Consistent marginals for the spin-2 Heisenberg chain with single-ion anisotropy

Each site n ∈ ℤ has a spin Sₙ of length 2 (ħ = 1), and

H = Σₙ [Sₙ·Sₙ₊₁ + (Sᶻₙ)²].

Bound the ground-state energy per site, e, by requiring a cluster's density matrix to look translation invariant.

Gaps and percentages come from the printed, rounded numbers.

On S₁…S₄, sharing each term equally among its copies gives

K = (1/3) (S₁·S₂ + S₂·S₃ + S₃·S₄) + (1/4) [(Sᶻ₁)² + (Sᶻ₂)² + (Sᶻ₃)² + (Sᶻ₄)²],

whose translates add up to H. The lowest sectors of K begin at −3.999 for total Sᶻ = 0 (85 states), −3.829 for ±1 (80) and −3.317 for ±2 (68). So e ≥ −3.999 (bounds are verified and rounded outwards). Averaged over translations, the true state has the same reduced density matrix (marginal) on S₁S₂S₃ and S₂S₃S₄, and minimizing ⟨K⟩ under that condition raises the bound to −3.882. To see what matters, each row below requires one more operator to have the same mean on all its copies in the cluster. Each was picked for its gain and simplicity, from up to 13 tried at that step.

operator | copies' means in the previous optimal density matrix | e ≥ | part of the full gain so far
(Sᶻₙ)² | 0.62, 0.89, 0.89, 0.62 | −3.939 | 51%
Sₙ·Sₙ₊₁ | −4.96, −4.26, −4.96 | −3.882 | 100%

The multipliers of these conditions add terms that cancel between translates. Rounded, they give the certificate

K′ = 0.25 S₁·S₂ + 0.5 S₂·S₃ + 0.25 S₃·S₄ + 0.5 (Sᶻ₂)² + 0.5 (Sᶻ₃)².

The lowest sectors of K′ begin at −3.882 for total Sᶻ = 0, −3.823 for ±1 and −3.635 for ±2. So e ≥ −3.882.

Matrix-product states of bond dimension χ give e ≤ −3.622 (χ = 2), −3.694 (χ = 4), −3.706 (χ = 8) and −3.707 (χ = 16 to 32). The best product state found has −3.150, so the correlation energy is about 0.557. The table's three lower bounds impose no condition, equal means for the terms of H, and equal marginals. The gap from the third to −3.707 is given relative to the correlation energy.

cluster | states | no condition | terms of H | marginals | gap | time
S₁S₂ | 25 | −4.691 | −4.691 | −4.691 | 177% | 0.3 s
S₁S₂S₃ | 125 | −4.131 | −4 | −4 | 53% | 0.1 s
S₁…S₄ | 625 | −3.999 | −3.882 | −3.882 | 31% | 0.7 s

Hence −3.882 ≤ e ≤ −3.707. On S₁…S₄, operators outside H add nothing to the digits of −3.882.

uncertified mean | optimum on 4 spins | trial state
Sₙ·Sₙ₊₁ | −4.658 | −4.495
(Sᶻₙ)² | 0.776 | 0.787

The optimum has entropy under 0.01 bits on S₁…S₄ but 1.86 on S₁S₂S₃, a drop that no translation-invariant state can have.

With coefficient g on O = (Sᶻₙ)², equal marginals within S₁S₂S₃ and freshly optimized trial states with χ ≤ 16 give:

g | e ≥ | e ≤ | product state | gap | ⟨O⟩ at the optimum | in the trial state
0.25 | −4.633 | −4.413 | −3.761 | 34% | 1.074 | 1.174
0.5 | −4.398 | −4.145 | −3.542 | 42% | 0.874 | 0.988
1 | −4 | −3.707 | −3.150 | 53% | 0.727 | 0.787
1.5 | −3.664 | −3.345 | −2.807 | 59% | 0.626 | 0.668
2 | −3.370 | −3.033 | −2.502 | 63% | 0.553 | 0.586